Spectral gap of a quantum graph with seven vertices and 15 wires

The wires are AB, AC, DE, EF, EG of length 1; BF, CF, DG of length 2; AD, AE, BC, CD, CG, DF, FG of length 3. The Hamiltonian is −d²/dx², with ψ continuous and outgoing slopes that add up to zero at each vertex, so λ₁ = 0. Bound the gap λ₂. Which wire's length matters most?

Bounds are rounded outwards (lower ones down, upper ones up). Percentages and ratios come from the printed bounds.

No single cut disconnects the graph, so rearrangement compares it with a ring of the same length 32: λ₂ ≥ π²/256 ≥ 0.0385.

From above, take ψ linear on each wire, with A = 6, B = 8, C = 5, D = −4, E = −4, F = −2, G = −6.

wire | ℓ | ∫ψ′² | ∫ψ | ∫ψ²
AB | 1 | 4 | 7 | 148/3
AC | 1 | 1 | 11/2 | 91/3
AD | 3 | 100/3 | 3 | 28
AE | 3 | 100/3 | 3 | 28
BC | 3 | 3 | 39/2 | 129
BF | 2 | 50 | 6 | 104/3
CD | 3 | 27 | 3/2 | 21
CF | 2 | 49/2 | 3 | 38/3
CG | 3 | 121/3 | −3/2 | 31
DE | 1 | 0 | −4 | 16
DF | 3 | 4/3 | −9 | 28
DG | 2 | 2 | −10 | 152/3
EF | 1 | 4 | −3 | 28/3
EG | 1 | 4 | −5 | 76/3
FG | 3 | 16/3 | −12 | 52
all | 32 | 1399/6 | 4 | 1636/3

With its mean removed, λ₂ ≤ (1399/6)/(1636/3 − 4²/32) = 1399/3269 ≤ 0.4280.

On all such functions, ∫ψ′² − 0.42∫ψ² has the diagonal (1.547, 0.9933, 0.82, 0.82, 2.493, 1.127, 0.9067) and the off-diagonals −1.07 for ℓ = 1, −0.64 for ℓ = 2 and −0.5433 for ℓ = 3. Of its pivots 1.55, 0.253, −6.43, 1.31, 2.05, 1.70, 0.101, one is negative, so these functions' gap exceeds 0.42. The rest of a general ψ vanishes at the vertices, adds its energy without a cross term, and costs at least π²/9. By Cauchy–Schwarz, 1/λ₂ ≤ 1/0.42 + 9/π², so λ₂ ≥ 0.3036. Dividing the wires into equal elements, the same two arguments give:

length | nodes | lower | upper | width/upper | time
1 | 24 | 0.356 | 0.370 | 3.8% | 2 ms
1/2 | 56 | 0.3583 | 0.3617 | 0.94% | 5 ms
1/4 | 120 | 0.35877 | 0.35959 | 0.23% | 10 ms
1/8 | 248 | 0.35888 | 0.35909 | 0.058% | 70 ms

On a wire of length ℓ, a solution of energy k² is fixed by its end values, which allows an exact count. The number of levels below k² is Σ⌊kℓ/π⌋ plus the number of negative Gaussian pivots of the vertex matrix with diagonal Σ cot kℓ and off-diagonals −1/sin kℓ.

Here every kℓ is below π, so only the pivots count.

k | pivots, A to G | count
0.59909 | 2.47, 0.351, −15.2, 2.05, 3.37, 2.56, 0.00031 | 1
0.5991 | 2.47, 0.351, −15.2, 2.05, 3.37, 2.56, −0.00011 | 2

The count alone gives 0.358908 ≤ λ₂ ≤ 0.358921, and its lower bound is 9.3 times the first one.

Shortening a wire cannot lower λ₂. Here each in turn loses a length of 1/2.

wire | trial ψ at its vertices | new λ₂ ≥ | new λ₂ ≤ | change of midpoint
CG | 5, −6 | 0.37115 | 0.37116 | +3.4%
AD | 6, −4 | 0.36915 | 0.36916 | +2.9%
AE | 6, −4 | 0.36878 | 0.36879 | +2.8%
BF | 8, −2 | 0.38210 | 0.38211 | +6.5%
CD | 5, −4 | 0.36676 | 0.36677 | +2.2%
CF | 5, −2 | 0.36866 | 0.36867 | +2.7%
FG | −2, −6 | 0.36910 | 0.36911 | +2.8%
BC | 8, 5 | 0.38193 | 0.38194 | +6.4%
AB | 6, 8 | 0.37298 | 0.37299 | +3.9%
DF | −4, −2 | 0.36418 | 0.36419 | +1.5%
DG | −4, −6 | 0.36789 | 0.36790 | +2.5%
EF | −4, −2 | 0.36322 | 0.36323 | +1.2%
EG | −4, −6 | 0.36832 | 0.36833 | +2.6%
AC | 6, 5 | 0.36630 | 0.36631 | +2.1%
DE | −4, −4 | 0.36274 | 0.36275 | +1.1%

Among these, the largest rise is 6.5%, for BF.